Magnetization curves of an Ising model on the compressed body-centred tetragonal lattice, with J₁, J₂, J₃, J₄ and J₅

The infinite compressed body-centred tetragonal lattice consists of the integer points (x, y, z) with all three coordinates even or all odd, with metric R² = 2x² + 2y² + z². Each site has a spin σ = ±1, and H = Σ J σᵢσⱼ, counting each pair once, with couplings labelled by symmetry class.

class | R² | example | pairs per site
1 | 4 | (0,0,0) to (0,0,2) | 1
2 | 5 | (0,0,0) to (1,1,1) | 4
3 | 8 | (0,0,0) to (2,0,0) | 2
4 | 12 | (0,0,0) to (2,0,2) | 4
5 | 13 | (0,0,0) to (1,1,3) | 4

Bound the least energy per site E₀ at each magnetization M from 0 to 1/2, for (J₁, J₂, J₃, J₄, J₅) = (20, 14, 9, 7, 1) and (5, 1, 3, 1, 3).

With spatial averages M = ⟨σ⟩ and C = ⟨σᵢσⱼ⟩, the energy per site is E = J₁C₁ + 4J₂C₂ + 2J₃C₃ + 4J₄C₄ + 4J₅C₅. An inequality that holds in every state of a small cluster can be averaged over all the cluster's symmetry images. That makes it a linear constraint on these moments in any configuration, periodic or not. Below, a, b, c, … are the values on a cluster's sites, in order, and brackets give the classes of their pairs. Coexisting domains of two structures attain the chord between their points (M, E). Kanamori's method proves a chord to be E₀ by writing E minus the chord as a sum of nonnegative terms.

For (20, 14, 9, 7, 1), E = 20C₁ + 56C₂ + 18C₃ + 28C₄ + 4C₅. A search of periodic cells suggests these structures, with moments (M, C₁, C₂, C₃, C₄, C₅):
I: σ = −1 only where z ≡ 0, 1 mod 4 (4-site cell); (0, −1, 0, 1, −1, 0); E = −30
II: σ = −1 only at (0,0,−2), (0,0,0), (1,1,1), (1,3,1), (0,0,4), (0,2,4), with periods (2,2,0), (2,−2,0), (1,1,7) (14-site cell); (1/7, −3/7, −1/7, 3/7, −5/7, 3/7); E = −190/7
III: σ = −1 only where z ≡ 0 mod 3 (3-site cell); (1/3, −1/3, −1/3, 1, −1/3, 1); E = −38/3
IV: σ = −1 only where 2x + 2y + z ≡ 0, 3 mod 7 (7-site cell); (3/7, −1/7, 0, 3/7, −1/7, 3/7); E = 18/7
V: σ = −1 only where 3x + 3y + z ≡ 0, 3, 6 mod 12 (12-site cell); (1/2, 0, 0, 2/3, 0, 2/3); E = 44/3

On the triangle a (0,0,0), b (1,1,1), c (2,0,2) [ab, bc in class 2; ac in 4], ⟨(a+b+c)²⟩ = 3 + 4C₂ + 2C₄ ≥ 1, as the sum is odd, so L₁ = 1 + 2C₂ + C₄ ≥ 0.
On the 5-site cluster a (0,0,0), b (2,0,0), c (1,1,1), d (0,0,2), e (2,0,2) [ad, be in 1; ac, bc, cd, ce in 2; ab, de in 3; ae, bd in 4], ⟨(a+b+c+d+e)²⟩ = 5 + 4C₁ + 8C₂ + 4C₃ + 4C₄ ≥ 1, so L₂ = 1 + C₁ + 2C₂ + C₃ + C₄ ≥ 0.
On a (1,−1,−1), b (1,1,−1), c (0,0,0), d (2,0,0), e (1,−1,1), f (1,1,1), g (0,0,2), k (2,0,2) [ae, bf, cg, dk in 1; ac, ad, bc, bd, ce, cf, de, df, eg, ek, fg, fk in 2; ab, cd, ef, gk in 3; af, be, ck, dg in 4; ag, ak, bg, bk in 5], ⟨(a+b+c+d+e+f+g+k−1)²⟩ = 9 − 16M + 8C₁ + 24C₂ + 8C₃ + 8C₄ + 8C₅ ≥ 1, so L₃ = 1 − 2M + C₁ + 3C₂ + C₃ + C₄ + C₅ ≥ 0.
On (0,0,0), (1,1,1), (0,0,4) [ab in 2; bc in 5; ac in a further class 6′, with R² = 16], (a+b−c)² ≥ 1 gives 1 + C₂ − C₅ − C₆′ ≥ 0. On a (0,0,−2), b (0,0,0), c (2,0,0), d (0,0,2) [ab, bd in 1; bc in 3; ac, cd in 4; ad in 6′], ⟨(a+b+c+d−1)²⟩ = 5 − 8M + 4C₁ + 2C₃ + 4C₄ + 2C₆′ ≥ 1, so 2 − 4M + 2C₁ + C₃ + 2C₄ + C₆′ ≥ 0. Adding these two cancels C₆′ and leaves L₄ = 3 − 4M + 2C₁ + C₂ + C₃ + 2C₄ − C₅ ≥ 0.
Chord I–II is exact, as E − (20M − 30) = 8L₁ + 10L₂ + 6L₃ + 2L₄ ≥ 0.
On (0,0,0), (2,0,2) [in class 4], L₅ = ⟨(1−a)(1−b)⟩ = 1 − 2M + C₄ ≥ 0.
On a (1,1,−1), b (0,0,0), c (2,0,0), d (1,−1,1), e (1,1,1), f (0,0,2) [ae, bf in 1; ab, ac, bd, be, cd, ce, df, ef in 2; bc, de in 3; ad, cf in 4; af in 5], ⟨(a+b+c+d+e+f−1)²⟩ = 7 − 12M + 4C₁ + 16C₂ + 4C₃ + 4C₄ + 2C₅ ≥ 1, so L₆ = 3 − 6M + 2C₁ + 8C₂ + 2C₃ + 2C₄ + C₅ ≥ 0.
On a (1,1,−1), b (0,0,0), c (2,0,0), d (1,−1,1), e (1,1,1), f (0,0,2), g (2,0,2), k (1,1,3), add these lines, whose means follow the arrows:
  −2(a + b + c + f + g + k) − 3(d + e) → −18M
  2(ae + ek) + bf + cg → 6C₁
  ab + ac + bd + be + cd + ce + df + dg + ef + eg + fk + gk → 12C₂
  3de + bc + fg → 5C₃
  2(ad + dk) + bg + cf → 6C₄
Over 2⁸ states the least sum is −9, so L₇ = 9 − 18M + 6C₁ + 12C₂ + 5C₃ + 6C₄ ≥ 0.
Chord II–III is exact, as E − (76M − 38) = 8L₅ + 4L₆ + 2L₇ ≥ 0.
On (0,0,0), (0,0,2) [in class 1], L₈ = ⟨(1−a)(1−b)⟩ = 1 − 2M + C₁ ≥ 0.
On the sites of L₂, ⟨(a+b+c+d+e−2)²⟩ = 9 − 20M + 4C₁ + 8C₂ + 4C₃ + 4C₄ ≥ 1, so L₉ = 2 − 5M + C₁ + 2C₂ + C₃ + C₄ ≥ 0.
On the sites of L₆, ⟨(a+b+c+d+e+f−3)²⟩ = 15 − 36M + 4C₁ + 16C₂ + 4C₃ + 4C₄ + 2C₅ ≥ 1, so L₁₀ = 7 − 18M + 2C₁ + 8C₂ + 2C₃ + 2C₄ + C₅ ≥ 0.
On the octahedron a (0,0,0), b (2,0,0), c (1,−1,1), d (1,1,1), e (0,0,2), f (2,0,2) [ae, bf in 1; ac, ad, bc, bd, ce, cf, de, df in 2; ab, cd, ef in 3; af, be in 4], ⟨(a+b+c+d+e+f−3)²⟩ = 15 − 36M + 4C₁ + 16C₂ + 6C₃ + 4C₄ ≥ 1, so L₁₁ = 7 − 18M + 2C₁ + 8C₂ + 3C₃ + 2C₄ ≥ 0.
Chord III–IV is exact, as E − (160M − 66) = 12L₅ + 4L₈ + 4L₉ + 4L₁₀ + 2L₁₁ ≥ 0.
On a (1,−1,−1), b (1,1,−1), c (0,0,0), d (2,0,0), e (1,−1,1), f (1,1,1), g (0,0,2), k (2,0,2), add:
  −7(a + b + g + k) − 11(c + d + e + f) → −72M
  2(ae + bf + cg + dk) → 8C₁
  3(ce + cf + de + df) + 2(ac + ad + bc + bd + eg + ek + fg + fk) → 28C₂
  3(cd + ef) + ab + gk → 8C₃
  2(af + be + ck + dg) → 8C₄
  ag + ak + bg + bk → 4C₅
Over 2⁸ states the least sum is −28, so L₁₂ = 7 − 18M + 2C₁ + 7C₂ + 2C₃ + 2C₄ + C₅ ≥ 0.
Chord IV–V is exact, as E − ((508/3)M − 70) = (40/3)L₅ + (16/3)L₈ + (4/3)L₁₀ + (10/3)L₁₁ + (8/3)L₁₂ ≥ 0.

So in a field, with energy E − hM, M = 0 for 0 < h < 20, M = 1/7 for 20 < h < 76, M = 1/3 for 76 < h < 160 and M = 3/7 for 160 < h < 508/3. A linear program at fixed M also bounds E₀, starting from the range that the one-site moment leaves each term alone (Fréchet's inequalities). The table gives its bound at the M of I, II, III, IV and V as larger clusters are admitted, and the worst gap there, relative to the 30 by which I beats a random arrangement with the same M, which has E = 0.

M | 0 | 1/7 | 1/3 | 3/7 | 1/2 | gap
each term alone (Fréchet) | −126 | −90 | −42 | −18 | 0 | 320%
plus L on ≤ 3 sites | −70 | −58 | −42 | −18 | 0 | 133%
plus L on ≤ 4 sites | −70 | −58 | −42 | −18 | 0 | 133%
plus L on ≤ 5 sites | −34 | −226/7 | −18 | −18/7 | 9 | 19%
plus L on ≤ 6 sites | −34 | −82/3 | −38/3 | 18/7 | 14 | 13%
plus L on ≤ 8 sites | −30 | −190/7 | −38/3 | 18/7 | 44/3 | 0

For (5, 1, 3, 1, 3), E = 5C₁ + 4C₂ + 6C₃ + 4C₄ + 12C₅. The candidates are:
VI: σ = −1 only where 5x + 5y + 2z ≡ 0, 2, 4, 12, 14 mod 20 (10-site cell); (0, −3/5, 1/5, 3/5, −3/5, −3/5); E = −41/5
VII: σ = −1 only where x + y + 4z ≡ 0, 2, 4, 6, 8 mod 11 (11-site cell); (1/11, −5/11, 3/11, 7/11, −5/11, −8/11); E = −87/11
VIII: σ = −1 only where x + y − 2z ≡ 0, 2 mod 5 (5-site cell); (1/5, −3/5, 1/5, 1/5, −1/5, −2/5); E = −33/5
IX: σ = −1 only where 5x + 5y + 2z ≡ 0, 2, 14 mod 20 (10-site cell); (2/5, −1/5, 1/5, −1/5, 1/5, 0); E = −3/5
X: σ = −1 only where 3x + 3y + z ≡ 0, 1, 8 mod 12 (12-site cell); (1/2, 0, 1/3, 0, 1/3, 0); E = 8/3

On the sites of L₁, (a−b+c)² ≥ 1 gives L₁₃ = 1 − 2C₂ + C₄ ≥ 0.
On (0,0,−2), (2,0,0), (1,1,1) [bc in 2; ab in 4; ac in 5], (a+b+c)² ≥ 1 gives L₁₄ = 1 + C₂ + C₄ + C₅ ≥ 0.
On (0,0,0), (1,1,1), (0,0,2) [ac in 1; ab, bc in 2], (a−b+c)² ≥ 1 gives L₁₅ = 1 + C₁ − 2C₂ ≥ 0.
On a (0,0,0), b (2,0,0), c (0,0,2), d (1,−1,3), e (1,1,3) [ac in 1; cd, ce in 2; ab, de in 3; bc in 4; ad, ae, bd, be in 5], ⟨(a+b+c+d+e)²⟩ = 5 + 2C₁ + 4C₂ + 4C₃ + 2C₄ + 8C₅ ≥ 1, so L₁₆ = 2 + C₁ + 2C₂ + 2C₃ + C₄ + 4C₅ ≥ 0.
On a (0,0,−2), b (2,0,−2), c (1,−1,−1), d (1,1,−1), e (0,0,0), f (2,0,0), g (1,−1,1), k (1,1,1), l (0,0,2), m (2,0,2), add:
  −2(a + b + c + d + e + f + g + k + l + m) → −20M
  2(ae + bf + cg + dk + el + fm) → 12C₁
  2(ce + cf + de + df + eg + ek + fg + fk) + ac + ad + bc + bd + gl + gm + kl + km → 24C₂
  4(ab + cd + gk + lm) + 2ef → 18C₃
  2(af + be + ck + dg + em + fl) → 12C₄
  4(ag + ak + bg + bk + cl + cm + dl + dm) → 32C₅
Over 2¹⁰ states the least sum is −18, so L₁₇ = 9 − 10M + 6C₁ + 12C₂ + 9C₃ + 6C₄ + 16C₅ ≥ 0.
On a (1,−1,−3), b (1,1,−3), c (0,0,−2), d (2,0,−2), e (0,0,0), f (2,0,0), g (1,−1,1), k (1,1,1), l (1,−1,3), m (1,1,3), o (0,0,4), p (2,0,4), add:
  −4(a + b + c + d + l + m + o + p) − 8(e + f + g + k) → −64M
  5(ce + df + gl + km) → 20C₁
  6(eg + ek + fg + fk) + 2(ac + ad + bc + bd + lo + lp + mo + mp) → 40C₂
  8(ef + gk) + 4(cd + lm) → 24C₃
  7(cf + de + gm + kl) → 28C₄
  4(ae + af + be + bf + cg + ck + dg + dk + el + em + fl + fm + go + gp + ko + kp) → 64C₅
Over 2¹² states the least sum is −48, so L₁₈ = 12 − 16M + 5C₁ + 10C₂ + 6C₃ + 7C₄ + 16C₅ ≥ 0.
Chord VI–VII is not proved: E − ((16/5)M − 1029/125) = (13/125)L₁₃ + (44/125)L₁₄ + (192/125)L₁₅ + (216/125)L₁₆ + (32/125)L₁₇ + (1/25)L₁₈ ≥ 0 falls 4/125 short, at moments (3/50, −13/25, 6/25, 18/25, −13/25, −18/25) for which no structure was found.
On a (1,−1,−1), b (1,1,−1), c (0,0,0), d (2,0,0), e (0,0,2), f (2,0,2), g (1,1,3), add:
  −(a + b) − 2(c + d + e + f + g) → −12M
  2(ce + df) → 4C₁
  ac + ad + bc + bd + eg + fg → 6C₂
  3ef + 2cd + ab → 6C₃
  2(cf + de) → 4C₄
  2(ae + af + be + bf + cg + dg) → 12C₅
Over 2⁷ states the least sum is −8, so L₁₉ = 4 − 6M + 2C₁ + 3C₂ + 3C₃ + 2C₄ + 6C₅ ≥ 0.
Chord VII–VIII is exact, as E − (12M − 9) = L₁₅ + 2L₁₉ ≥ 0.
On a (0,0,−2), b (2,0,−2), c (0,0,0), d (2,0,0), e (1,−1,1), f (1,1,1), g (1,−1,3), k (1,1,3), add:
  −10(a + b + g + k) − 12(c + d + e + f) → −88M
  3(ac + bd + eg + fk) → 12C₁
  4(ce + cf + de + df) → 16C₂
  6(ab + gk) + 4(cd + ef) → 20C₃
  3(ad + bc + ek + fg) → 12C₄
  5(ae + af + be + bf + cg + ck + dg + dk) → 40C₅
Over 2⁸ states the least sum is −36, so L₂₀ = 9 − 22M + 3C₁ + 4C₂ + 5C₃ + 3C₄ + 10C₅ ≥ 0.
On the sites of L₂₀, add:
  −6(a + b + g + k) − 7(c + d + e + f) → −52M
  2(ac + bd + eg + fk) → 8C₁
  2(ce + cf + de + df) → 8C₂
  3(ab + gk) + 2(cd + ef) → 10C₃
  ad + bc + ek + fg → 4C₄
  3(ae + af + be + bf + cg + ck + dg + dk) → 24C₅
Over 2⁸ states the least sum is −22, so L₂₁ = 11 − 26M + 4C₁ + 4C₂ + 5C₃ + 2C₄ + 12C₅ ≥ 0.
On the sites of L₁₇, add:
  −3(a + b + c + d + e + f + g + k + l + m) → −30M
  ae + bf + cg + dk + el + fm → 6C₁
  ab + cd + ef + gk + lm → 5C₃
  af + be + ck + dg + em + fl → 6C₄
  ag + ak + bg + bk + cl + cm + dl + dm → 8C₅
Over 2¹⁰ states the least sum is −13, so L₂₂ = 13 − 30M + 6C₁ + 5C₃ + 6C₄ + 8C₅ ≥ 0.
Chord VIII–IX is exact, as E − (30M − 63/5) = (3/5)L₈ + (4/5)L₂₀ + (1/5)L₂₁ + (1/5)L₂₂ ≥ 0.
On the sites of L₁₆, ⟨(a+b+c+d+e−2)²⟩ = 9 − 20M + 2C₁ + 4C₂ + 4C₃ + 2C₄ + 8C₅ ≥ 1, so L₂₃ = 4 − 10M + C₁ + 2C₂ + 2C₃ + C₄ + 4C₅ ≥ 0.
Chord IX–X is exact, as E − ((98/3)M − 41/3) = (1/3)L₈ + (1/3)L₂₁ + (1/3)L₂₂ + (4/3)L₂₃ ≥ 0.
So M = 1/5 for 12 < h < 30 and M = 2/5 for 30 < h < 98/3. This leaves out the structures next to an unproved chord. At M = 0 the linear program's bound, with Fréchet's inequalities always kept, drops from −41/5 to −33/4 without L₁₃, −141/17 without L₁₄, −9 without L₁₅, −9 without L₁₆ and −59/7 without L₁₇. No other single L matters there.

The searches whose results were kept took 2 s.